Diffusion coefficient of a two-lane exclusion process

Each site of an infinite chain is a rung, with no particle (0), one in the upper (U) or lower (L) lane, or both (2). Strings of adjacent sites change at these rates:
U0 ⇌ 0U: 4 both ways
UL ⇌ 02: 1 both ways
20 ⇌ LU: 1 both ways
2L ⇌ L2: 1/4 both ways
L0 ⇌ 0L: 1 both ways
LU ⇌ 02: 1/4 both ways
20 ⇌ UL: 1/4 both ways
2U ⇌ U2: 1/16 both ways
U ⇌ L: 1/2 both ways
In equilibrium the sites are independent, and 0, U, L, 2 have probabilities 1/4, 1/4, 1/4, 1/4. Particles are conserved, so there is no gap: if nothing else is conserved, hydrodynamics predicts that a wave of small wave number k relaxes at the rate Dk². Bound the Green–Kubo coefficient D.

Bounds are rounded outwards (lower ones down, upper ones up). Percentages come from the printed bounds, and the one after “at least” is rounded down.

The density is 1, and the particle number's variance per site is χ = 1/2. By the Varadhan–Spohn formula, Dχ is the infimum of ΣPc(d + δG)². The sum is over the forward moves, of probability P, rate c and particle displacement d, and δG is the change in any weighted count G of local patterns. G = 0 gives Dχ ≤ (1/16)(4) + (1/16) + (1/16) + (1/16)(1/4) + (1/16) + (1/16)(1/4) + (1/16)(1/4) + (1/16)(1/16) = 125/256, so D ≤ 125/128.

Upper bounds. Let N count a pattern, with * for any site. Scaling one count optimally removes b²/A, where b = ΣPc·d·δG and A = ΣPc·δG². For G = N(2U) − N(U2), the flux Pc splits by (d, δG), apart from (0, 0), as (0, −1): 3/128, (0, 1): 3/128, (1, −2): 17/1024, (1, −1): 61/512, (1, 0): 157/512, (1, 1): 23/512, (1, 2): 1/1024. The distinct gains from a pattern of up to 2 sites that contains no 0, alone or less its mirror image:
G | b | A | D ≤
N(UL) | 27/1024 | 263/1024 | 0.9712
N(U2) | 27/512 | 269/2048 | 0.9343
N(L2) | −9/1024 | 97/1024 | 0.9750
N(LU) − N(UL) | −27/512 | 753/2048 | 0.9615
N(2U) − N(U2) | −27/256 | 9/32 | 0.8975
N(2L) − N(L2) | 9/512 | 381/2048 | 0.9733
Together, N(2U) − N(U2) and N(LU) − N(UL) have A = [[576,−114], [−114,753]]/2048 and b = (−27/256, −27/512). The weights −A⁻¹b = (0.416, 0.206) remove b·A⁻¹b, and give D ≤ 0.8671.

Lower bounds. Take other reversible rates a, of either sign, on the same moves, such that forward minus backward rates in a window equal h(window less its last site) − h(window less its first). Then ΣPa·δG = 0 for every G, and Cauchy–Schwarz gives Dχ ≥ (ΣPad)²/Σ(Pa²/c).
With each rule padded to 2 sites (an odd extra site goes on the right), take a = 3 for U0→0U, 2 for UL→02, 2 for 20→LU, 1 for 2L→L2, 2 for L0→0L, 1 for LU→02, 1 for 20→UL, and otherwise 0. Then h = 3[U] + 2[L] + 3[2], where brackets test a pattern. So Dχ ≥ (3/4)²/(105/64), and D ≥ 24/35.

Optimizing over all patterns, or all such rates, within a window:
sites | independent choices of a | D ≥ | D ≤ | seconds
2 | 4 | 0.6879 | 0.8670 | <0.01
3 | 10 | 0.7735 | 0.8448 | 0.2
4 | 51 | 0.8164 | 0.8395 | 1
5 | 192 | 0.8274 | – | 3

So 0.8274 ≤ D ≤ 0.8395, a width of 1.4% of the upper bound. The uncorrelated estimate G = 0 is too high by at least 16%. With the same rates at other densities (a on 4 sites, G on 3):
density | bound from G = 0 | D ≥ | D ≤
1/5 | 2.140 | 2.004 | 2.058
1/2 | 1.651 | 1.450 | 1.510
3/2 | 0.4786 | 0.4120 | 0.4188
9/5 | 0.2641 | 0.2445 | 0.2460